Spin-3/2 Ising model on the Cairo pentagonal lattice, with J₁, J₂, J₃ and D

The infinite Cairo pentagonal lattice has sites (0,0), (4,4) of type A and (1,−3), (−3,−1), (3,1), (−1,3) of type B, repeated with periods (8,0) and (0,8), with metric R² = x² + y². Each site has a doubled spin S = ±1 or ±3, and H = Σ J SᵢSⱼ + Σ D Sᵢ², counting each pair once, with couplings labelled by symmetry class.

class | R² | example | pairs per site
1 | 8 | (5,−1) to (3,1), B–B | 1/3
2 | 10 | (0,0) to (3,1), A–B | 4/3
3 | 20 | (3,1) to (−1,3), B–B | 4/3

Bound the ground-state energy per site, E₀, for (J₁, J₂, J₃, D) = (6, 1, 1, 1), (3, 2, 2, −1), (4, −2, 1, −1) and (5, 3, 2, 4).

With spatial averages Q = ⟨S²⟩ and C = ⟨SᵢSⱼ⟩, the energy per site is E = (1/3)J₁C₁ + (4/3)J₂C₂ + (4/3)J₃C₃ + (1/3)DQ_A + (2/3)DQ_B. An inequality that holds in every state of a small cluster can be averaged over all the cluster's symmetry images. That makes it a linear constraint on these moments in any configuration, periodic or not. Below, a, b, c, … are the values on a cluster's sites, in order, and brackets give the classes of their pairs. Each step adds a constraint that the last optimum violates, and minimizes E again. The steps were picked from a wider search, with the final certificate known.

For (6, 1, 1, 1), E = (1/3)Q_A + (2/3)Q_B + 2C₁ + (4/3)C₂ + (4/3)C₃. Term by term, E ≥ −41 at the moments (Q_A, Q_B, C₁, C₂, C₃) = (1, 1, −9, −9, −9).
On the pair a (0,0), b (3,1) [types AB; in class 2], L₁ = ⟨(a+b)²⟩ = Q_A + Q_B + 2C₂ ≥ 0. It was −16 at the last optimum; now linear programming gives E ≥ −33 at (9, 1, −9, −5, −9).
On (5,−1), (3,1) [types BB; in class 1], ⟨(a+b)²⟩ = 2Q_B + 2C₁, so L₂ = Q_B + C₁ ≥ 0. It was −8, but (9, 9, −9, −9, −9) still reaches −33.
On the triangle a (3,1), b (−1,3), c (1,5) [types BBB; bc in class 1; ab, ac in 3], ⟨(a+3b+3c)²⟩ = 19Q_B + 18C₁ + 12C₃ ≥ 1, as the sum is odd, so L₃ = −1 + 19Q_B + 18C₁ + 12C₃ ≥ 0. It was −100; now E ≥ −197/9 at (9, 9, −9, −9, −2/3).
On (0,0), (3,1), (−1,3) [types ABB; ab, ac in 2; bc in 3], (3a+2b+2c)² ≥ 1 gives L₄ = −1 + 9Q_A + 8Q_B + 24C₂ + 8C₃ ≥ 0. It was −208/3; now E ≥ −487/27 at (9, 9, −9, −55/9, −2/3).
On the sites of L₄, ab + ac + bc ≥ −9 in all 4³ states, so L₅ = 9 + 2C₂ + C₃ ≥ 0. It was −35/9; now E ≥ −1391/81 at (103/27, 9, −9, −25/6, −2/3).
On the sites of L₃, 3b² + 3c² + 2ab + 2ac + 6bc ≥ 0 in all 4³ states, so L₆ = 3Q_B + 3C₁ + 2C₃ ≥ 0. It was −4/3; now E ≥ −449/27 at (37/9, 9, −9, −9/2, 0).
On the sites of L₄, 9a² + 6ab + 6ac + 2bc ≥ −9 in all 4³ states, so L₇ = 9 + 9Q_A + 12C₂ + 2C₃ ≥ 0. It was −8; now E ≥ −49/3 at (5, 9, −9, −9/2, 0).
The certificate is E + 49/3 = (4/9)L₅ + (11/27)L₆ + (1/27)L₇ + (5/9)(9 − Q_B) + (7/9)(9 + C₁), in which no term is negative. From above, a search of periodic cells suggests S = +1 at (−4,4), (4,4); S = −3 at (5,−1), (0,0), (−5,1), (7,3), (1,5); otherwise S = +3, with periods (8,8), (8,−8) (12-site cell). Per cell SᵢSⱼ sums to −36 over 4, −72 over 16 and 0 over 16 pairs, which matches the optimum, so E₀ = −49/3.
Relative to the ordering energy (a uniformly random configuration’s energy minus this one’s), 5 + 49/3 = 64/3, the gap went 116%, 78%, 78%, 26%, 8.0%, 3.9%, 1.4%, 0, and dropping one constraint reopens it to 5.2% (L₅), 2.5% (L₆) or 1.4% (L₇). In this structure (4,4) and (4,12) and their periodic copies can each change at no cost, and no two share a term, so the residual entropy is at least (1/6) ln 2 per site.

For (3, 2, 2, −1), E = −(1/3)Q_A − (2/3)Q_B + C₁ + (8/3)C₂ + (8/3)C₃. With L₁ to L₇, E ≥ −36 at (9, 9, −3, 0, −9).
On the sites of L₃, (a+b+c)² ≥ 1 gives L₈ = −1 + 3Q_B + 2C₁ + 4C₃ ≥ 0. It was −16; now E ≥ −32 at (9, 9, −7, −3, −3).
On the sites of L₃, ab + ac + bc ≥ −9 in all 4³ states, so L₉ = 9 + C₁ + 2C₃ ≥ 0. It was −4; now E ≥ −30 at (9, 9, −9, −9/2, 0).
The certificate is E + 30 = (4/3)L₅ + (2/3)L₉ + (1/3)(9 − Q_A) + (2/3)(9 − Q_B) + (1/3)(9 + C₁). Take S = −3 at (−3,−1), (5,−1), (0,0), (7,3), (−4,4), (1,5); otherwise S = +3, with periods (8,8), (8,−8) (12-site cell). Per cell SᵢSⱼ sums to −36 over 4, −72 over 16 and 0 over 16 pairs, which matches the optimum, so E₀ = −30.
Relative to the ordering energy, −5 + 30 = 25, the gap went 24%, 8.0%, 0, and dropping one constraint reopens it to 20% (L₅) or 8.0% (L₉). For general couplings the multipliers are 2J₂/3 on L₅, (2J₃ − J₂)/3 on L₉, −D/3 on (9 − Q_A), −2D/3 on (9 − Q_B) and (J₁ + J₂ − 2J₃)/3 on (9 + C₁). Varying J₃ alone, the proof holds for 1 ≤ J₃ ≤ 5/2. Above 5/2 the structure is beaten by S = −3 where x − y ≡ 2 mod 4; otherwise S = +3 (6-site cell), with moments (9, 9, 9, 0, −9).

For (4, −2, 1, −1), E = −(1/3)Q_A − (2/3)Q_B + (4/3)C₁ − (8/3)C₂ + (4/3)C₃. With L₁ to L₉, E ≥ −45 at (9, 9, −9, 9, 0).
On the sites of L₄, (2b+2c−3a)² ≥ 1 gives L₁₀ = −1 + 9Q_A + 8Q_B − 24C₂ + 8C₃ ≥ 0. It was −64; now E ≥ −341/9 at (9, 9, −9, 19/3, 0).
On the sites of L₄, −ab − ac + bc ≥ −9 in all 4³ states, so L₁₁ = 9 − 2C₂ + C₃ ≥ 0. It was −11/3; now E ≥ −33 at (9, 9, −9, 9, 9).
The certificate is E + 33 = (4/3)L₁₁ + (1/3)(9 − Q_A) + (2/3)(9 − Q_B) + (4/3)(9 + C₁). Take S = −3 where x + 3y ≡ 0, 6, 10 mod 16; otherwise S = +3 (12-site cell). Per cell SᵢSⱼ sums to −36 over 4, 72 over 16 and 0 over 16 pairs, and the moments are (9, 9, −9, 9/2, 0), so E₀ = −33.
Relative to the ordering energy, −5 + 33 = 28, the gap went 43%, 17%, 0, and dropping one constraint reopens it to 17% (L₁₁). The simpler choice of S = +3 everywhere has moments (9, 9, 9, 9, 9), so the certificate's nonzero term is 9 + C₁ = 18, and it lies (4/3)·18 = 24 above the lower bound.

For (5, 3, 2, 4), E = (4/3)Q_A + (8/3)Q_B + (5/3)C₁ + 4C₂ + (8/3)C₃. With L₁ to L₁₁, E ≥ −31/9 at (14/3, 8, −15/2, −33/8, −3/4).
On the sites of L₄, 9a² + 3b² + 3c² + 12ab + 12ac + 8bc ≥ −9 in all 4³ states, so L₁₂ = 9 + 9Q_A + 6Q_B + 24C₂ + 8C₃ ≥ 0. It was −6; now E ≥ −3 at (7, 5, −4, −15/4, −3/2).
On a (0,0), b (3,1), c (−1,3), d (4,4), e (1,5) [types ABBAB], add these lines, whose means follow the arrows:
  3(a² + d²) → 6Q_A
  3(b² + c² + e²) → 9Q_B
  3ce → 3C₁
  6(ab + ac + bd + de) → 24C₂
  5(bc + be) → 10C₃
Over 4⁵ states the least sum is −24, so L₁₃ = 24 + 6Q_A + 9Q_B + 3C₁ + 24C₂ + 10C₃ ≥ 0. It was −6; now E ≥ −25/9 at (5, 19/3, −5, −19/6, −2).
On a (1,−3), b (−5,1), c (3,1), d (−1,3), e (1,5) [types BBBBB; de in 1; ac, bd, cd, ce in 3; ad in a further class 6, with R² = 40; ab, be in a further class 7, with R² = 52; ae, bc in a further class 9, with R² = 64], ⟨(b+c+2d+e−a)²⟩ = 8Q_B + 4C₁ + 8C₃ − 4C₆, so 2Q_B + C₁ + 2C₃ − C₆ ≥ 0. On the centred square a (1,−3), b (−3,−1), c (0,0), d (3,1), e (−1,3) [types BBABB; ac, bc, cd, ce in 2; ab, ad, be, de in 3; ae, bd in 6], ⟨(a+b+3c+d+e)²⟩ = 9Q_A + 4Q_B + 24C₂ + 8C₃ + 4C₆ ≥ 1, so −1 + 9Q_A + 4Q_B + 24C₂ + 8C₃ + 4C₆ ≥ 0. Adding these two with weights 4 and 1 cancels C₆ and leaves L₁₄ = −1 + 9Q_A + 12Q_B + 4C₁ + 24C₂ + 16C₃ ≥ 0. It was −8; now E ≥ −23/9 at (5, 23/3, −7, −23/6, −1).
On a cluster of 9 sites, optimized weights (not listed), checked on all 4⁹ states, give L₁₅ = 12 + 3Q_A + 4Q_B + 4C₁ + 6C₂ + 7C₃ ≥ 0. It was −1/3; now E ≥ −145/57 at (5, 143/19, −131/19, −145/38, −18/19).
The certificate is E + 145/57 = (70/171)L₆ + (23/342)L₁₂ + (11/171)L₁₃ + (1/38)L₁₄ + (2/57)L₁₅. Take S = +1 at (−4,4), (4,4); S = −3 at (5,−1), (0,0), (−5,1), (7,3), (1,5); otherwise S = +3, with periods (8,8), (8,−8) (12-site cell). Per cell SᵢSⱼ sums to −36 over 4, −72 over 16 and 0 over 16 pairs, and the moments are (5, 9, −9, −9/2, 0), so −145/57 ≤ E₀ ≤ −7/3. The gap, (1/38)·8 = 4/19, comes from L₁₄ = 8. The search did not close it.
Relative to the ordering energy, 20 + 7/3 = 67/3, the gap went 5.0%, 3.0%, 2.0%, 1.0%, 0.94%, and dropping one constraint widens it to 2.8% (L₆), 1.8% (L₁₂), 2.0% (L₁₃), 1.9% (L₁₄) or 1.0% (L₁₅). The simpler choice of S = −3 where x ≡ 3, 5 mod 8; S = +3 for 1, 7; otherwise S = +1 (6-site cell) has moments (1, 9, 9, 0, −9), so the certificate's nonzero terms are L₆ = 36, L₁₃ = 48, L₁₄ = 8 and L₁₅ = 24, and it lies (70/171)·36 + (11/171)·48 + (1/38)·8 + (2/57)·24 = 1076/57 above the lower bound.

The searches whose results were kept took 0.4 s.